Quantum free energy of scalar vibrations on a two-dimensional net with coordination 3, 4 and 6 at T = 1/2

The infinite net has sites A, B, C and D in each cell (r₁,r₂). The bonds are A–B, A–B(−1,0), A–C, A–C(−1,−1), A–D, A–D(0,−1), B–C, C–D and their translates, where a bare letter means cell 0. Each site has one displacement u, with mass 2 on A and 1 on B, C, D and a pinning energy (1/2)u². Bonds have energy ½κ(u − u′)², with κ = 1 on every bond. With ħ and Boltzmann's constant 1, bound W, the excess of the quantum over the classical free energy per mode.

Bounds are rounded outwards (lower ones down, upper ones up), and the gaps between them come from the printed numbers.

W is the mean of g = T ln(sinh y/y), y = √x, over the eigenvalues x = ω² of D, the matrix of force constants with each row divided by the mass of its site. As a sum of T ln(1 + x/ν²) over Matsubara frequencies ν, g(x) has derivatives of alternating sign. The absolute entries of D map the site weights (1, 1, 2, 1) to (15/2, 8, 14, 8), at most 8 times as much, so x ≤ 8, and pinning gives x ≥ 1/2.

Site A has six springs to mass 1, so Dᵢᵢ = 7/2 and (D²)ᵢᵢ = (7/2)² + 6×1/2 = 61/4.
Each of the two sites B and D has two springs to mass 2 and one spring to mass 1, so Dᵢᵢ = 4 and (D²)ᵢᵢ = 4² + 2×1/2 + 1 = 18.
Site C has two springs to mass 2 and two springs to mass 1, so Dᵢᵢ = 5 and (D²)ᵢᵢ = 5² + 2×1/2 + 2×1 = 28.

For k = 0, 1, …, the moments mₖ = ⟨xᵏ⟩ begin 1, 33/8, 317/16, 3315/32, 36497/64, 415723/128, 4849169/256, 57537387/512. The means of (8 − x)xᵏ begin 31/8, 211/16, 1757/32, 16543/64, 168229/128, 1802399/256. Those of (x − 1/2)xᵏ begin 29/8, 71/4, 1499/16, 16591/32, 189613/64, 2216723/128, and with both factors 45/4, 773/16, 7393/32, 75843/64.

A Gauss, Radau or Lobatto rule replaces the spectrum by a few weighted nodes with the same moments up to order K, fixing none, one or both ends of x's range as nodes. The others are the roots of a polynomial that is orthogonal under the weight which vanishes at those ends. The rule integrates a Hermite interpolant of g, whose remainder has one sign, so rules with a node at 1/2 give lower bounds and the others upper bounds.
K = 1: Lobatto gives (31/60) g(1/2) + (29/60) g(8) ≈ 0.021 + 0.264, so W ≥ 0.285.
   Gauss gives g(33/8), so W ≤ 0.306.
K = 2: Radau gives (179/1020) g(1/2) + (841/1020) g(142/29) ≈ 0.00719 + 0.29409, so W ≥ 0.3012.
   Radau gives (961/1140) g(211/62) + (179/1140) g(8) ≈ 0.21664 + 0.08574, so W ≤ 0.3024.
K = 3: Lobatto gives 0.12135 g(1/2) + 0.80011 g(773/180) + 0.078536 g(8) ≈ 0.004975 + 0.253843 + 0.042883, so W ≥ 0.30170.
   Gauss, from the roots of 358x² − 2799x + 4453, gives 0.4360 g(2.223) + 0.56398 g(5.5955) ≈ 0.07551 + 0.22630, so W ≤ 0.30181.
K = 4: Radau, from the roots of 6286x² − 55423x + 108921, gives 0.058498 g(1/2) + 0.489632 g(2.95695) + 0.4518700 g(5.859948) ≈ 0.0023980 + 0.1105917 + 0.1887887, so W ≥ 0.301778.
   Radau, from the roots of 9946x² − 71053x + 100881, gives 0.3539215 g(1.954572) + 0.6174248 g(5.189305) + 0.02865368 g(8) ≈ 0.0542983 + 0.2318424 + 0.0156458, so W ≤ 0.301787.

Gaps are relative to the last row's midpoint, W ≈ 0.302.
K | W ≥ | W ≤ | gap/W
5 | 0.30178124 | 0.30178213 | 0.00029%
6 | 0.301781962 | 0.301782015 | 1.8×10⁻⁵%
These rules and 20 exact moments took 0.07 s. The Wigner–Kirkwood series begins 11/32 − 317/5760 + 221/12096 − 36497/4838400 ≈ 0.2994. At K = 6, knowing only x ≤ 16 gives W ≤ 0.301782046, and having no ceiling W ≤ 0.301782121, which multiply the gap by 1.6 and 3.0. A floor of 0 in place of 1/2 gives W ≥ 0.301781954, which multiplies it by 1.2.

Doubling the mass of every D changes the moments to 1, 29/8, 261/16, 2633/32, 28237/64, …, and K = 6 then gives 0.267226515 ≤ W′ ≤ 0.267226576. The reduced isotopic partition-function ratio r per D has ln r = 4(W − W′)/T, so 0.27644308 ≤ ln r ≤ 0.27644400, where Bigeleisen and Mayer's first-order formula gives 0.333.